A strict-correlation bound on the ground state of four electrons hopping on 9 sites of a triangular lattice

A finite lattice model has four spin-polarized electrons, at most one per site. Along two unit vectors at 60°, the sites are A (4,0), B (2,1), C (3,1), D (0,2), E (1,2), F (2,2), G (0,3), H (1,3), J (2,3):

        A
     B C
  D E F
   G H J

The gate-screened pair energy 120(1/r − 1/√(r² + 4)) is rounded to w = 66, 24, 18, 9, 7, 5, 4 at squared distances r² = 1, 3, 4, 7, 9, 12, 13. A neutralizing background, −(4/9)Σ_j w_ij, gives the rounded site energies v = A −63, B −136, C −125, D −98, E −172, F −173, G −120, H −150, J −104. With n_i counting the particles on site i, the Hamiltonian is Ĥ = T + Σ v_i n_i + W, where W is the total repulsion and T hops with amplitude −t = −3 along the bonds AC, BC, BE, BF, CF, DE, DG, EF, EG, EH, FH, FJ, GH, HJ. E₀ is its lowest eigenvalue.

Bounds are rounded outwards (lower ones down, upper ones up). Gaps come from the printed numbers.

The pair energies are
   B  C  D  E  F  G  H  J
A 24 66  5  9 18  4  7  9
B    66 24 66 66 18 24 18
C        9 24 66  9 18 24
D          66 18 66 24  9
E             66 66 66 24
F                24 66 66
G                   66 18
H                      66

Upper bounds. Without hopping, the best configuration (list of occupied sites) is CEGJ, with repulsion 24 + 9 + 24 + 66 + 24 + 18 = 165 and site energy −521, so E₀ ≤ −356. A trial vector from diagonalizing 126 states gives E₀ ≤ −359.41, with ⟨n⟩ = A 0.02, B 0.03, C 0.97, D 0.05, E 0.97, F 0.04, G 0.95, H 0.02, J 0.96 (rounding makes them total 4.01). Gaps are relative to the 3.41 that hopping gains.

Lower bounds. For any potential u, Ĥ = (T + Σ (v_i + u_i) n_i) + (W − Σ u_i n_i). The first part describes free fermions, and is at least the sum of its lowest filled levels, which are rounded down here. The second is classical, and is at least its minimum over the 126 configurations.
1. Take u = 0. The filled levels sum to −177.04 − 169.80 − 149.74 − 136.21 = −632.79. The classical minimum is 89, at ABDJ. So E₀ ≥ −543.79 (gap 5407%).
2. Take u = −v, which leaves bare hopping. The filled levels sum to −10.87 − 5.28 − 3.15 − 0.97 = −20.27. The classical minimum is 165 − 521 = −356, at CEGJ. So E₀ ≥ −376.27 (gap 494%).
3. Take the mean field of the trial occupations, Σ_{j≠i} w_ij ⟨n_j⟩, rounded and shifted: u = (25, 105, 0, 84, 56, 157, 34, 150, 7). The filled levels sum to −125.30 − 116.70 − 97.21 − 85.89 = −425.10. The classical minimum is 138 − 416 = −278, at ADFH. So E₀ ≥ −703.10 (gap 10079%).
4. Maximize over u, which is Kohn–Sham theory with the strictly correlated functional, and round: u = (0, 80, 58.5, 32, 106.5, 111.5, 53, 85, 37.5). The filled levels sum to −75.45 − 70.32 − 68.57 − 64.54 = −278.88. The classical minimum is 154 − 244.5 = −90.5, at ABFG (tied with ADFH, BCDH and CEGJ). So E₀ ≥ −369.38 (gap 292%).

Before u is rounded, mixtures of the free ground states and of the classical minima share one density, A 0.30, B 0.13, C 0.70, D 0.33, E 0.62, F 0.30, G 0.67, H 0.33, J 0.62 (uncertified). The gap of 9.97 has two sources: the trial vector lies 7.16 above step 4's sum of levels and 2.81 above its classical minimum. Eight of the vector's likeliest configurations are
configuration | repulsion W | Σu | W − Σu above its minimum | probability
CEGJ | 24 + 9 + 24 + 66 + 24 + 18 = 165 | 255.5 | 0 | 0.864
CDEJ | 9 + 24 + 24 + 66 + 9 + 24 = 156 | 234.5 | 12 | 0.038
CEFG | 24 + 66 + 9 + 66 + 66 + 24 = 255 | 329.5 | 16 | 0.020
BCGJ | 66 + 18 + 18 + 9 + 24 + 18 = 153 | 229 | 14.5 | 0.015
AEGJ | 9 + 4 + 9 + 66 + 24 + 18 = 130 | 197 | 23.5 | 0.011
CEHJ | 24 + 18 + 24 + 66 + 24 + 66 = 222 | 287.5 | 25 | 0.0085
CEGH | 24 + 9 + 18 + 66 + 66 + 66 = 249 | 303 | 36.5 | 0.0073
BEGJ | 66 + 18 + 18 + 66 + 24 + 18 = 210 | 277 | 23.5 | 0.0070

Changing the hopping, with u optimized anew and each gap relative to that hopping's gain:
t | E₀ ≥, with u = 0 | E₀ ≥, best u | E₀ ≤ | gap
1 | −542.3 | −358.686 | −356.380 | 607%
3 | −543.8 | −369.38 | −359.41 | 292%
5 | −546.7 | −381.61 | −365.51 | 169%
15 | −574.0 | −446.31 | −422.95 | 35%
50 | −764.1 | −678.59 | −654.85 | 7.9%
100 | −1088.9 | −1014.55 | −991.29 | 3.7%